Raising a lower bound with dressed operators: one C–C π bond and two unpaired electrons of triplet formyl cyanide with its C3–N bond stretched to 1.55 Å

Triplet formyl cyanide (C₂HNO, SMILES O=CC#N, with its heavy atoms numbered from the left), with its C3–N bond stretched from 1.16 to 1.55 Å. It lies in the xy plane. Bond lengths in Å: C2–C3 1.38. We keep 4 electrons in 4 atom-centred combinations of ROHF/cc-pVDZ orbitals of the triplet, and freeze the other 24. They are 1 = p(O), 2 = pz(C2), 3 = pz(C3), 4 = pz(N).

Let a_p and b_p remove an up and a down electron from orbital p, and E_pq = a_p†a_q + b_p†b_q. Then H = Σ h_pq E_pq + ½ Σ (pq|rs) (E_pq E_rs − δ_qr E_ps) is defined by these rounded integrals, with h_pq = h_qp and (pq|rs) = (qp|rs) = (rs|pq). Any others are set to zero. That can drop small repulsion integrals, apart from their mean field, which we add to h. With that and the rounding, this H is only a model of the active space. Energies are in millihartree.
h11 = −1387, h22 = −1253, h33 = −1312, h44 = −1129, h23 = −136, h24 = 13, h34 = −88
(11|11) = 759, (11|22) = 377, (11|33) = 243, (11|44) = 146, (22|22) = 609, (22|33) = 334, (22|44) = 177, (33|33) = 597, (33|44) = 300, (44|44) = 705
(12|12) = 3, (13|13) = 3, (23|23) = 8, (34|34) = 3
(11|23) = −24, (11|24) = −3, (22|23) = −7, (22|24) = 5, (22|34) = −7, (33|23) = −2, (33|34) = −8, (44|23) = −4, (44|24) = 9, (44|34) = −6

E₀ is the lowest energy of this finite-basis H for 4 electrons with total spin 1. ⟨H⟩ is linear in the moments γ_pq = ⟨E_pq⟩ and Γ(pq|rs) = ⟨E_pq E_rs⟩ − δ_qr γ_ps, the spin-free one- and two-electron reduced density matrices (RDMs). As H is real, we can take the state to be real, with γ_pq = γ_qp and Γ(pq|rs) = Γ(rs|pq) = Γ(qp|sr). Minimizing ⟨H⟩ over all values of the moments that meet a chosen set of necessary conditions is a semidefinite program, and gives a lower bound (the variational 2-RDM method, or bootstrap).

Our operators are the excitations E_pq, the triplet excitations M_pq = √6 b_p†a_q, the singlet pairs S_pq = b_q a_p + b_p a_q, the triplet pairs T_pq = √6 a_q a_p, the hole pairs S† and T†, and c_p = √2 a_p and c†. The square roots only clear fractions. Averaging a state over all directions of its spin leaves γ and Γ unchanged, so we always do so, for trial states too. Then γ and Γ determine the averages of our operators' products, through ⟨a_p†a_q⟩ = γ_pq/2, ⟨a_p†b_r†b_s a_q⟩ = [2Γ(pq|rs) + Γ(ps|rq)]/6 and ⟨a_p†a_r†a_s a_q⟩ = [Γ(pq|rs) − Γ(ps|rq)]/6, and the same with a and b exchanged.

The N-representability conditions that we impose are:
- Sum rules, two for the number of electrons and one for the total spin: Σ γ_pp = 4, Σ_r Γ(pq|rr) = 3γ_pq and Σ Γ(pq|qp) = −4.
- The square O†O has ⟨O†O⟩ ≥ 0 for every real combination O of the operators in a chosen basis, so that their moment matrix ⟨A†B⟩ is positive semidefinite. It has a block for each type of operator, and the constant 1 counts as type E. Complete blocks give the P (S, T), Q (S†, T†) and G (E, M) conditions.

For a cubic operator O, the three-body terms cancel in the anticommutator {O†, O} = O†O + OO†, which we take as its square. So ⟨{O†, O}⟩ ≥ 0 is one more condition on the same moments (Erdahl). Cubic operators in the basis get blocks of their own, with entries ⟨{A†, B}⟩. The blocks Ec and Ma hold the products E_pq c_r (spin 1/2) and M_pq a_r (spin 3/2), and if complete they give the T2 condition. Sc and Ta hold S_pq c_r (spin 1/2) and T_pq a_r (spin 3/2), and give T1. Not all are independent, as S_pq c_r + S_qr c_p + S_rp c_q = 0.

This H is small enough to diagonalize, so we do that first. To make a trial state, we take the main kets of the exact lowest state, and optimize and round their amplitudes. This trial state, which we don't normalize, gives an upper bound. In its kets, pq creates the singlet pair a_p†b_q† + a_q†b_p†, pp creates a_p†b_p†, and a lone p creates a_p†.
ψ = 100|23 1 4⟩ + 89|33 1 4⟩ + 65|22 1 4⟩ − 31|33 1 2⟩ − 29|44 1 2⟩ − 24|34 1 2⟩ − 20|44 1 3⟩ + 16|22 1 3⟩
Its energy is U ≈ −3756.770, and its correlation energy, counted from the determinant of its most occupied natural orbitals, is 29. The orbitals hold 1.00, 0.91, 1.09 and 1.00 electrons. By the gap we mean U minus the lower bound, and by a gain or loss a rise or fall of the lower bound. We also use E₀ to judge our progress and decide when to stop.

We start with every linear and quadratic operator in the basis. The bound is then −3758.907.

The solver's cost grows with the size of the moment matrix, so here we add dressed operators: fixed combinations of up to 7 terms, each of which takes only one row. To find candidates, we take the matrix that each cubic block would have if it were complete, as 1 − θ times its value at the minimizer plus θ times its value in ψ. We search it for small submatrices with a negative eigenvalue, and round the lowest eigenvectors of the most promising. There are three ways to use each: imposing only its own square, adding it to the basis as one operator, so that it can mix with the others in its block, and adding each of its terms separately. Each way includes the one before. At each step we try each candidate as one operator, and keep the one that gains most. Afterwards we compare the three ways for the winner and a random sample of the others. Choices are made before rounding, and ties or very near ties are broken arbitrarily. Gains, losses and computed bounds follow from the rounded gaps, so a very small gain or loss shows as zero. Moments, matrix entries, weights and other diagnostics are each rounded from unrounded values, so they can disagree in the last digits, or show as zero when small. Numbers are computed in floating point unless they are called proved. Proved bounds are rounded outwards, and the windows between them come from the printed numbers, as do percentages. By the minimizer we mean the optimal moments, taken near their analytic centre if they aren't unique.

The dual solution is a certificate: it writes ⟨H⟩ as the bound plus nonnegative terms, such as weighted squares. A term's slack is its value in ψ, so the slacks add up to the gap and show where the bound, or ψ, falls short. In a tight certificate, an operator's square can therefore have a large weight only if the operator nearly annihilates ψ. A certificate's split into squares isn't unique, so squares that we quote in different places can come from different splits. If a square averages to −v at the minimizer, forcing it up to zero should raise the bound by about kv²/2, where k is its stiffness. A new operator often gains more than that, since it allows other squares too. One extra solve gives the stiffness of every square: 1/k = gᵀ(∇²Φ)⁻¹g, where g is the gradient of that average with respect to the independent moments, and Φ = −μ Σ log det is the interior-point solver's barrier, summed over the blocks and scalar inequalities, at the central path's point with μ = gap/200.

Step 1. The gap is 2.137. We try 10 candidates, and show 6.
Terms with most slack, taking at most one from each block: the square of M32 − 0.84 M23 − 0.72 M33 + 0.52 M22 + … with weight 35 has 0.5; the square of S12 − 0.72 S13 − 0.13 S14 with weight 9.5 has 0.5.
The minimizer has Γ(12|21) = −0.576 (−0.548 in ψ; coefficient 3 in ⟨H⟩, counting every term with this moment), Γ(13|31) = −0.534 (−0.50 in ψ; coefficient 3 in ⟨H⟩), γ11 = 1.001, γ22 = 0.903, γ33 = 1.095, Γ(11|22) = 0.902, Γ(11|33) = 1.097, Γ(22|33) = 0.712 and Γ(23|32) = 0.577. For O = S12c3 + 0.4 S23c1,
⟨{O†, O}⟩ = [4 − 2γ11 − 2γ22 − 2γ33 + 2Γ(11|22) + Γ(11|33) + 2Γ(12|21) + Γ(22|33)] + 0.16[4 − 2γ11 − 2γ22 − 2γ33 + Γ(11|22) + Γ(11|33) + 2Γ(22|33) + 2Γ(23|32)] + 0.8[γ11 + γ22 + γ33 + Γ(13|31) − 2 − Γ(11|22) − Γ(12|21) − Γ(22|33) − Γ(23|32)] = 0.463 + 0.413 − 0.920 = −0.044, against 0.018 in ψ.
θ | O | ⟨{O†, O}⟩ | in ψ | k | kv²/2 | gain from its square | as one operator | as separate terms
0 | M33a4 + 0.9 M22a4 + 0.6 M32a3 + 0.3 M42a4 − 0.2 M23a4 − 0.2 M32a4 | −0.17 | 0.010 | 81 | 1.2 | 0.906 | 0.906 | 0.985
0.7 | M22a4 + 0.9 M33a4 − 0.8 M23a4 + 0.8 M32a3 − 0.7 M32a4 − 0.6 M42a3 + 0.3 M42a4 | −0.31 | 0.009 | 17 | 0.82 | 0.712 | 0.712 | 0.986
0.7 | M33a4 + 0.9 M22a4 + 0.8 M32a3 + 0.3 M42a4 | −0.17 | 0.005 | 94 | 1.4 | 0.871 | 0.871 | 0.914
0 | S12c3 − 0.8 S13c2 | −0.16 | 0.045 | 150 | 1.9 | 0.649 | 0.649 | 0.649
0.7 | S12c3 − 0.8 S13c2 − 0.2 S13c4 | −0.20 | 0.006 | 140 | 2.8 | 0.864 | 0.864 | 0.864
0 | S12c3 + 0.4 S23c1 | −0.044 | 0.018 | 1600 | 1.5 | 0.551 | 0.551 | 0.649
We keep M33a4 + 0.9 M22a4 + 0.6 M32a3 + 0.3 M42a4 − 0.2 M23a4 − 0.2 M32a4. To see why M33a4 and M22a4 go together, note that M33a4|23 1 4⟩ = −M22a4|23 1 4⟩. So this ket of ψ is annihilated by M33a4 + M22a4. Its square averages to 0.27 in ψ, against 1.5 for M33a4 alone.

Step 2. The gap is 1.231. We try 9 candidates, and show 4.
Slack in each block or other part of the certificate, leaving out any that rounds to zero: E 0.58, M 0.31, S 0.12, S† 0.14, Ma 0.08.
The minimizer has Γ(13|31) = −0.54 (−0.50 in ψ; coefficient 3 in ⟨H⟩) and Γ(12|21) = −0.570 (−0.548 in ψ; coefficient 3 in ⟨H⟩). For A = S12c3, B = S13c2 and C = S34c1,
⟨{A†, A}⟩ = 4 − 2γ11 − 2γ22 − 2γ33 + 2Γ(11|22) + Γ(11|33) + 2Γ(12|21) + Γ(22|33) = 0.47
⟨{A†, B}⟩ = −2 + γ11 + γ22 + γ33 − Γ(11|22) − Γ(11|33) − Γ(12|21) − Γ(13|31) + Γ(23|32) = 0.68, ⟨{B†, B}⟩ = 4 − 2γ11 − 2γ22 − 2γ33 + Γ(11|22) + 2Γ(11|33) + 2Γ(13|31) + Γ(22|33) = 0.74
⟨{A†, C}⟩ = γ24 − Γ(11|24) − Γ(12|41) − Γ(23|34) − Γ(24|33) = −0.25, ⟨{B†, C}⟩ = γ24 + Γ(12|41) − Γ(23|34) − Γ(24|33) = −0.01, ⟨{C†, C}⟩ = 4 − 2γ11 − 2γ33 − 2γ44 + Γ(11|33) + Γ(11|44) + 2Γ(33|44) + 2Γ(34|43) = 1.43
So O = A − 0.8B + 0.2C has ⟨{O†, O}⟩ = −0.18, against 0.011 in ψ.
θ | O | ⟨{O†, O}⟩ | in ψ | k | kv²/2 | gain from its square | as one operator | as separate terms
0 | M22a3 + 0.4 M32a4 + 0.2 M43a4 + 0.08 M33a4 | −0.011 | 0.0050 | 1100 | 0.067 | 0.059 | 0.076 | 0.122
0 | S12c3 − 0.8 S13c2 + 0.2 S34c1 | −0.18 | 0.011 | 37 | 0.60 | 0.145 | 0.145 | 0.151
0.7 | S12c3 − 0.8 S13c2 − 0.2 S13c4 | −0.18 | 0.006 | 53 | 0.86 | 0.165 | 0.165 | 0.166
0 | S12c3 + 0.4 S23c1 | −0.038 | 0.018 | 520 | 0.38 | 0.103 | 0.103 | 0.125
We keep S12c3 − 0.8 S13c2 − 0.2 S13c4. Note that S12c3|23 1 4⟩ = S13c2|23 1 4⟩. So this ket of ψ is annihilated by S12c3 − S13c2. Its square averages to 0.089 in ψ, against 0.51 for S12c3 alone.

Step 3. The gap is 1.066. We try 15 candidates, and show 5.
Terms with most slack: the square of E44 + 0.51 E33 + 0.18 E22 − 1.74 + … with weight 379 has 0.46; the square of M32 − 0.91 M23 + 0.66 M22 − 0.64 M33 + … with weight 26 has 0.30.
The minimizer has γ23 = 0.870 (0.877 in ψ; coefficient −272 in ⟨H⟩), Γ(11|23) = 0.882 (0.877 in ψ; coefficient −48 in ⟨H⟩), Γ(11|33) = 1.100 (1.094 in ψ), γ22 = 0.901, γ33 = 1.097, Γ(11|11) = 0.003 and Γ(11|22) = 0.900. For O = E31c1 + 0.9 E21c1,
⟨{O†, O}⟩ = [γ33 + Γ(11|11) − Γ(11|33)] + 0.81[γ22 + Γ(11|11) − Γ(11|22)] + 1.8[γ23 − Γ(11|23)] = 0.0000 + 0.0032 − 0.0216 = −0.0184, against 0 in ψ.
θ | O | ⟨{O†, O}⟩ | in ψ | k | kv²/2 | gain from its square | as one operator | as separate terms
0.7 | E12c2 − E12c3 + E13c2 − E13c3 + 0.2 E12c4 + 0.2 E13c4 | −0.21 | 0.017 | 0.40 | 0.009 | 0.001 | 0.001 | 0.003
0.7 | E14c3 − 0.9 E12c3 + 0.6 E13c2 + 0.3 E12c2 − 0.3 E13c3 | −0.11 | 0.023 | 2.6 | 0.016 | 0.004 | 0.004 | 0.004
0 | E31c1 + 0.9 E21c1 | −0.018 | 0 | 1800 | 0.29 | 0.328 | 0.328 | 0.338
0.7 | S13c2 − 0.9 S12c3 + 0.8 S33c1 − 0.7 S22c1 − 0.5 S24c1 − 0.2 S34c1 | −0.32 | 0.021 | 0.21 | 0.011 | 0.001 | 0.001 | 0.005
0 | S44c3 + 0.8 S44c2 + 0.4 S33c4 − 0.2 S34c2 | −0.082 | 0.0057 | 150 | 0.50 | 0.477 | 0.477 | 0.687
We keep S44c3 + 0.8 S44c2 + 0.4 S33c4 − 0.2 S34c2. Note that S44c2|44 1 2⟩ = S33c4|33 1 4⟩. These kets have amplitudes −29 and 89 in ψ, so they cancel in S44c2 + 0.33 S33c4. Its square averages to 0.0090 in ψ, against 0.18 for S44c2 alone.

Step 4. The gap is 0.589. We try 14 candidates, and show 5.
Terms with most slack: the square of M32 − 0.9 M23 − 0.7 M33 + 0.6 M22 + … with weight 32 has 0.28; the square of E33 + 0.78 E44 + 0.51 E22 − 2.29 + … with weight 283 has 0.08.
The minimizer has Γ(24|44) = 0.078 (0.084 in ψ; coefficient 18 in ⟨H⟩) and Γ(24|42) = −0.636 (−0.622 in ψ; coefficient 0 in ⟨H⟩). For A = S24c3, B = S44c3 and C = S34c2,
⟨{A†, A}⟩ = 4 − 2γ22 − 2γ33 − 2γ44 + Γ(22|33) + 2Γ(22|44) + 2Γ(24|42) + Γ(33|44) = 0.263
⟨{A†, B}⟩ = −4γ24 + 2Γ(24|33) + 4Γ(24|44) = 0.124, ⟨{B†, B}⟩ = 8 − 4γ33 − 8γ44 + 4Γ(33|44) + 4Γ(44|44) = 0.066
⟨{A†, C}⟩ = −2 + γ22 + γ33 + γ44 − Γ(22|44) + Γ(23|32) − Γ(24|42) − Γ(33|44) − Γ(34|43) = 0.553, ⟨{B†, C}⟩ = 2γ24 + 2Γ(23|34) − 2Γ(24|44) = 0.285, ⟨{C†, C}⟩ = 4 − 2γ22 − 2γ33 − 2γ44 + Γ(22|33) + Γ(22|44) + 2Γ(33|44) + 2Γ(34|43) = 1.12
So O = A + B − 0.7C has ⟨{O†, O}⟩ = −0.047, against 0.0043 in ψ.
θ | O | ⟨{O†, O}⟩ | in ψ | k | kv²/2 | gain from its square | as one operator | as separate terms
0.7 | E12c2 − E12c3 + E13c2 − E13c3 + 0.2 E12c4 + 0.2 E13c4 | −0.24 | 0.017 | 0.23 | 0.007 | 0.001 | 0.001 | 0.004
0 | M22a3 + 0.6 M32a4 + 0.3 M43a4 + 0.2 M23a4 + 0.1 M33a4 − 0.1 M42a3 | −0.012 | 0.0015 | 350 | 0.025 | 0.023 | 0.024 | 0.045
0.7 | M22a3 + 0.75 M32a4 + 0.36 M23a4 + 0.3 M43a4 + 0.15 M33a4 | −0.014 | 0.0006 | 280 | 0.027 | 0.022 | 0.023 | 0.045
0.7 | S22c1 − S33c1 − 0.9 S13c2 + 0.9 S44c1 + 0.7 S12c3 | −0.34 | 0.036 | 0.10 | 0.006 | 0.001 | 0.001 | 0.003
0 | S24c3 + S44c3 − 0.7 S34c2 | −0.047 | 0.0043 | 74 | 0.082 | 0.094 | 0.220 | 0.247
We keep S24c3 + S44c3 − 0.7 S34c2.

Step 5. The gap is 0.369. We try 15 candidates, and show 6.
The minimizer has Γ(23|32) = 0.580 (0.567 in ψ; coefficient 8 in ⟨H⟩). For A = M32a3, B = M22a4, C = M33a4 and D = M42a4,
⟨{A†, A}⟩ = 3γ33 − Γ(22|33) − 2Γ(23|32) − 3Γ(33|33) = 0.113
⟨{A†, B}⟩ = −2Γ(23|34) − Γ(24|33) = −0.3217, ⟨{B†, B}⟩ = 3γ22 − 3Γ(22|22) − Γ(22|44) − 2Γ(24|42) = 2.393
⟨{A†, C}⟩ = 2Γ(23|34) + Γ(24|33) = 0.3217, ⟨{B†, C}⟩ = −Γ(22|33) − 2Γ(23|32) = −1.863, ⟨{C†, C}⟩ = 3γ33 − 3Γ(33|33) − Γ(33|44) − 2Γ(34|43) = 1.563
⟨{A†, D}⟩ = −Γ(33|44) − 2Γ(34|43) = −0.413, ⟨{B†, D}⟩ = 3γ24 − 3Γ(22|24) − 3Γ(24|44) = −0.334, ⟨{C†, D}⟩ = −2Γ(23|34) − Γ(24|33) = −0.322, ⟨{D†, D}⟩ = 3γ44 − Γ(22|44) − 2Γ(24|42) − 3Γ(44|44) = 3.16
So O = A + 0.8B + 0.8C + 0.3D has ⟨{O†, O}⟩ = −0.018, against 0.0027 in ψ.
θ | O | ⟨{O†, O}⟩ | in ψ | k | kv²/2 | gain from its square | as one operator | as separate terms
0 | E12c2 − E12c3 + E13c2 − E13c3 + 0.2 E12c4 + 0.2 E13c4 | −0.24 | 0.017 | 0.28 | 0.008 | 0.003 | 0.003 | 0.005
0 | E14c3 − 0.8 E12c3 + 0.5 E13c2 | −0.060 | 0.016 | 6.0 | 0.011 | 0.002 | 0.002 | 0.002
0 | E14c3 − 0.2 E12c3 − 0.1 E13c4 | −0.014 | 0.0066 | 210 | 0.021 | 0.005 | 0.005 | 0.007
0 | M32a3 + 0.8 M22a4 + 0.8 M33a4 + 0.3 M42a4 | −0.018 | 0.0027 | 1100 | 0.18 | 0.119 | 0.175 | 0.207
0.7 | M22a3 + 0.8 M32a4 + 0.4 M23a4 + 0.3 M43a4 + 0.15 M33a4 | −0.017 | 0.0011 | 280 | 0.040 | 0.038 | 0.038 | 0.132
0.7 | S13c2 − 0.9 S12c3 − 0.8 S22c1 + 0.8 S33c1 − 0.7 S44c1 − 0.2 S34c1 | −0.38 | 0.010 | 0.13 | 0.009 | 0.004 | 0.004 | 0.022
We keep M32a3 + 0.8 M22a4 + 0.8 M33a4 + 0.3 M42a4.

Step 6. The gap is 0.194. We try 13 candidates, and show 5.
Terms with most slack: the square of E33 − 0.45 E32 + 0.44 E44 − 1.27 + … with weight 169 has 0.068; the square of M32 − 0.79 M23 − 0.69 M33 + 0.53 M22 + … with weight 5.0 has 0.045.
The minimizer has Γ(11|23) = 0.883 (0.877 in ψ; coefficient −48 in ⟨H⟩). For A = E31c1 and B = E21c1,
⟨{A†, A}⟩ = γ33 + Γ(11|11) − Γ(11|33) = −0.0001
⟨{A†, B}⟩ = γ23 − Γ(11|23) = −0.0016, ⟨{B†, B}⟩ = γ22 + Γ(11|11) − Γ(11|22) = 0.0002
So O = A + 0.9B has ⟨{O†, O}⟩ = −0.0028, against 0 in ψ.
θ | O | ⟨{O†, O}⟩ | in ψ | k | kv²/2 | gain from its square | as one operator | as separate terms
0 | E31c1 + 0.9 E21c1 | −0.0028 | 0 | 9600 | 0.038 | 0.023 | 0.023 | 0.024
0.7 | E14c3 − 0.9 E12c3 + 0.6 E13c2 | −0.12 | 0.020 | 0.82 | 0.006 | 0.004 | 0.004 | 0.004
0 | E12c3 − 0.9 E14c3 − 0.8 E13c2 − 0.4 E12c2 + 0.4 E13c3 | −0.19 | 0.037 | 0.59 | 0.011 | 0.006 | 0.006 | 0.006
0.7 | S22c1 − S33c1 − 0.9 S13c2 + 0.9 S44c1 + 0.7 S12c3 | −0.34 | 0.036 | 0.12 | 0.007 | 0.004 | 0.005 | 0.008
0 | S22c4 − S33c4 − 0.4 S34c2 | −0.012 | 0.0062 | 180 | 0.013 | 0.013 | 0.037 | 0.052
We keep S22c4 − S33c4 − 0.4 S34c2. Note that S22c4|22 1 4⟩ = S33c4|33 1 4⟩. These kets have amplitudes 65 and 89 in ψ, so they cancel in S22c4 − 0.73 S33c4. Its square averages to 0.17 in ψ, against 1.2 for S22c4 alone.

Step 7. The gap is 0.157. We try 14 candidates, and show 5.
Slack by part: E 0.047, M 0.032, S 0.009, S† 0.028, Ma 0.027, Sc 0.014.
The minimizer has Γ(12|41) = 0.16 (0.12 in ψ; coefficient 0 in ⟨H⟩) and Γ(13|31) = −0.53 (−0.50 in ψ; coefficient 3 in ⟨H⟩). For A = E12c3, B = E14c3 and C = E13c2,
⟨{A†, A}⟩ = 2γ11 − Γ(11|33) + 2Γ(12|21) + Γ(22|33) = 0.56
⟨{A†, B}⟩ = 2Γ(12|41) + Γ(24|33) = 0.19, ⟨{B†, B}⟩ = 2γ11 − Γ(11|33) + 2Γ(14|41) + Γ(33|44) = 0.07
⟨{A†, C}⟩ = −γ11 − Γ(12|21) − Γ(13|31) + Γ(23|32) = 0.63, ⟨{B†, C}⟩ = −Γ(12|41) + Γ(23|34) = 0.07, ⟨{C†, C}⟩ = 2γ11 − Γ(11|22) + 2Γ(13|31) + Γ(22|33) = 0.73
So O = A − B − 0.7C has ⟨{O†, O}⟩ = −0.18, against 0.025 in ψ.
θ | O | ⟨{O†, O}⟩ | in ψ | k | kv²/2 | gain from its square | as one operator | as separate terms
0 | E12c3 − E14c3 − 0.7 E13c2 | −0.18 | 0.025 | 0.50 | 0.008 | 0.004 | 0.004 | 0.004
0 | M32a4 + 0.9 M23a4 + 0.9 M42a3 + 0.24 M22a3 − 0.2 M22a4 + 0.06 M43a4 + 0.04 M11a2 | −0.0038 | 0.0060 | 100 | 0.001 | 0.001 | 0.013 | 0.052
0.7 | M32a3 + 0.9 M42a3 + 0.83 M32a4 + 0.8 M23a4 + 0.73 M33a4 + 0.58 M22a4 + 0.28 M42a4 | −0.015 | 0.0004 | 240 | 0.027 | 0.029 | 0.029 | 0.050
0 | S13c2 − 0.8 S12c3 + 0.8 S33c1 − 0.7 S22c1 − 0.4 S24c1 − 0.2 S34c1 | −0.36 | 0.031 | 0.10 | 0.006 | 0.003 | 0.003 | 0.012
0.7 | S13c2 − S22c1 + S33c1 − 0.9 S44c1 − 0.7 S12c3 | −0.37 | 0.042 | 0.071 | 0.005 | 0.003 | 0.003 | 0.008
We keep M32a3 + 0.9 M42a3 + 0.83 M32a4 + 0.8 M23a4 + 0.73 M33a4 + 0.58 M22a4 + 0.28 M42a4.

Step 8. The gap is 0.128. We try 15 candidates, and show 6.
Terms with most slack: the square of M23 − 0.96 M32 + 0.84 M33 − 0.53 M22 + … with weight 2.2 has 0.033; the square of E44 + 0.81 E33 − 0.55 E32 − 1.27 + … with weight 106 has 0.031; the square of M33a4 + 0.96 M22a4 + 0.96 M32a3 + 0.34 M42a4 + … with weight 10 has 0.022.
The minimizer has Γ(12|41) = 0.16 (0.12 in ψ; coefficient 0 in ⟨H⟩) and Γ(13|31) = −0.53 (−0.50 in ψ; coefficient 3 in ⟨H⟩). For A = E12c3, B = E14c3, C = E13c2 and D = E14c2,
⟨{A†, A}⟩ = 2γ11 − Γ(11|33) + 2Γ(12|21) + Γ(22|33) = 0.56
⟨{A†, B}⟩ = 2Γ(12|41) + Γ(24|33) = 0.191, ⟨{B†, B}⟩ = 2γ11 − Γ(11|33) + 2Γ(14|41) + Γ(33|44) = 0.07
⟨{A†, C}⟩ = −γ11 − Γ(12|21) − Γ(13|31) + Γ(23|32) = 0.63, ⟨{B†, C}⟩ = −Γ(12|41) + Γ(23|34) = 0.07, ⟨{C†, C}⟩ = 2γ11 − Γ(11|22) + 2Γ(13|31) + Γ(22|33) = 0.73
⟨{A†, D}⟩ = −Γ(13|41) + Γ(23|42) = 0.01, ⟨{B†, D}⟩ = −Γ(11|23) + Γ(23|44) = 0.00, ⟨{C†, D}⟩ = 2Γ(13|41) + Γ(22|34) = −0.04, ⟨{D†, D}⟩ = 2γ11 − Γ(11|22) + 2Γ(14|41) + Γ(22|44) = 0.10
So O = A − B − 0.7C − 0.2D has ⟨{O†, O}⟩ = −0.19, against 0.029 in ψ.
θ | O | ⟨{O†, O}⟩ | in ψ | k | kv²/2 | gain from its square | as one operator | as separate terms
0 | E12c3 − E14c3 − 0.7 E13c2 − 0.2 E14c2 | −0.19 | 0.029 | 0.42 | 0.008 | 0.004 | 0.004 | 0.004
0.7 | E12c3 − E14c3 − 0.7 E13c2 − 0.2 E12c2 + 0.2 E13c3 | −0.20 | 0.024 | 0.42 | 0.008 | 0.004 | 0.004 | 0.004
0 | M22a3 + 0.74 M32a4 + 0.34 M23a4 + 0.3 M43a4 + 0.14 M33a4 + 0.02 M11a2 | −0.0015 | 0.0017 | 330 | <0.001 | 0.000 | 0.008 | 0.026
0.7 | M22a3 − 0.4 M42a3 + 0.39 M32a4 + 0.31 M43a4 − 0.05 M22a4 − 0.03 M42a4 + 0.004 M11a2 | −0.0015 | 0.00009 | 460 | 0.001 | 0.001 | 0.010 | 0.029
0.7 | M22a3 − 0.4 M42a3 + 0.39 M32a4 + 0.31 M43a4 − 0.05 M22a4 − 0.03 M42a4 | −0.0012 | 0.00005 | 470 | <0.001 | 0.000 | 0.010 | 0.028
0 | S12c3 − 0.8 S13c2 + 0.2 S34c1 | −0.038 | 0.011 | 12 | 0.009 | 0.004 | 0.005 | 0.012
We keep M22a3 − 0.4 M42a3 + 0.39 M32a4 + 0.31 M43a4 − 0.05 M22a4 − 0.03 M42a4.

Step 9. The gap is 0.118. We try 14 candidates, and show 6.
The minimizer has Γ(12|41) = 0.16 (0.12 in ψ; coefficient 0 in ⟨H⟩) and Γ(13|31) = −0.53 (−0.50 in ψ; coefficient 3 in ⟨H⟩). For A = S12c3, B = S14c3 and C = S13c2,
⟨{A†, A}⟩ = 4 − 2γ11 − 2γ22 − 2γ33 + 2Γ(11|22) + Γ(11|33) + 2Γ(12|21) + Γ(22|33) = 0.56
⟨{A†, B}⟩ = −2γ24 + 2Γ(11|24) + 2Γ(12|41) + Γ(24|33) = 0.18, ⟨{B†, B}⟩ = 4 − 2γ11 − 2γ33 − 2γ44 + Γ(11|33) + 2Γ(11|44) + 2Γ(14|41) + Γ(33|44) = 0.07
⟨{A†, C}⟩ = −2 + γ11 + γ22 + γ33 − Γ(11|22) − Γ(11|33) − Γ(12|21) − Γ(13|31) + Γ(23|32) = 0.63, ⟨{B†, C}⟩ = γ24 − Γ(11|24) − Γ(12|41) + Γ(23|34) = 0.07, ⟨{C†, C}⟩ = 4 − 2γ11 − 2γ22 − 2γ33 + Γ(11|22) + 2Γ(11|33) + 2Γ(13|31) + Γ(22|33) = 0.73
So O = A − B − 0.7C has ⟨{O†, O}⟩ = −0.16, against 0.025 in ψ.
θ | O | ⟨{O†, O}⟩ | in ψ | k | kv²/2 | gain from its square | as one operator | as separate terms
0 | M23a4 + M32a4 + M42a3 − 0.2 M22a4 + 0.03 M11a2 | −0.0024 | 0.0031 | 150 | <0.001 | 0.001 | 0.004 | 0.017
0.7 | M23a4 + 0.97 M32a4 − 0.9 M32a3 + 0.9 M42a3 − 0.89 M22a4 − 0.7 M33a4 − 0.29 M42a4 | −0.0033 | 0.00029 | 1500 | 0.008 | 0.006 | 0.014 | 0.016
0.7 | M23a4 + M32a4 + M42a3 − 0.19 M22a4 − 0.02 M42a4 | −0.0010 | 0.00007 | 4600 | 0.002 | 0.003 | 0.015 | 0.016
0 | S12c3 − 0.8 S13c2 + 0.2 S34c1 | −0.034 | 0.011 | 13 | 0.008 | 0.004 | 0.005 | 0.010
0 | S12c3 − S14c3 − 0.7 S13c2 | −0.16 | 0.025 | 0.50 | 0.006 | 0.004 | 0.004 | 0.010
0 | S12c3 − 0.9 S13c2 − 0.8 S14c3 + 0.5 S22c1 − 0.5 S33c1 + 0.3 S24c1 | −0.25 | 0.039 | 0.11 | 0.003 | 0.002 | 0.003 | 0.011
We keep M23a4 + M32a4 + M42a3 − 0.19 M22a4 − 0.02 M42a4.

With 9 dressed operators, the bound is −3756.873 and the gap is 0.103. We stop here, because the gap meets our target of 0.117. We did try 13 more candidates, which would have gained up to 0.009, but we leave them out. The operators' squares alone would leave a gap of 0.286, and their separate terms (18 operators) would leave 0.045.
For comparison, a greedy search with up to 9 plain operators picks these, with the gap after each: T23a4 → 1.318; S11c2 and S11c3 → 0.917; S24c3, S34c2 and S44c3 → 0.419; S11c4 → 0.327; S12c3 and S13c2 → 0.174.

Completing every cubic block would leave a gap of 0.010.

The sum-of-squares certificate for the conditions that we chose, rounded to rational numbers and verified in exact arithmetic, proves E₀ ≥ −3756.874. These are some of its main squares:
weight | operator | slack
268 | E33 + 0.42 E44 − 0.3 E32 − 1.66 + … | 0.007
149 | E44 − 0.19 E43 + 0.17 E34 − 0.96 + … | 0.007
126 | E22 + 0.41 E32 − 0.3 E23 − 1.01 + … | 0.023
52 | S44† + 0.39 S34† + 0.12 S33† − 0.12 S24† + … | 0.002
34 | S33† + 0.88 S23† + 0.39 S22† + 0.33 S34† + … | 0.010
14 | S23 − 0.74 S22 − 0.72 S33 + 0.34 S34 + … | 0.001
The operator E22 − 0.9 E23 takes an electron from the antibonding combination of pz(C2) and pz(C3), φ2 − 0.9φ3 (where φ_p is orbital p), which holds only 0.12 electrons. So its square averages to only 0.22 in ψ, against 1.1 for E22 alone.

With the trial state, we have proved −3756.874 ≤ E₀ ≤ −3756.770, a window of 0.104, or 0.36% of ψ's correlation energy. Our earlier diagonalization gave E₀ ≈ −3756.780, so the lower bound is off by 0.094 and the upper by 0.010.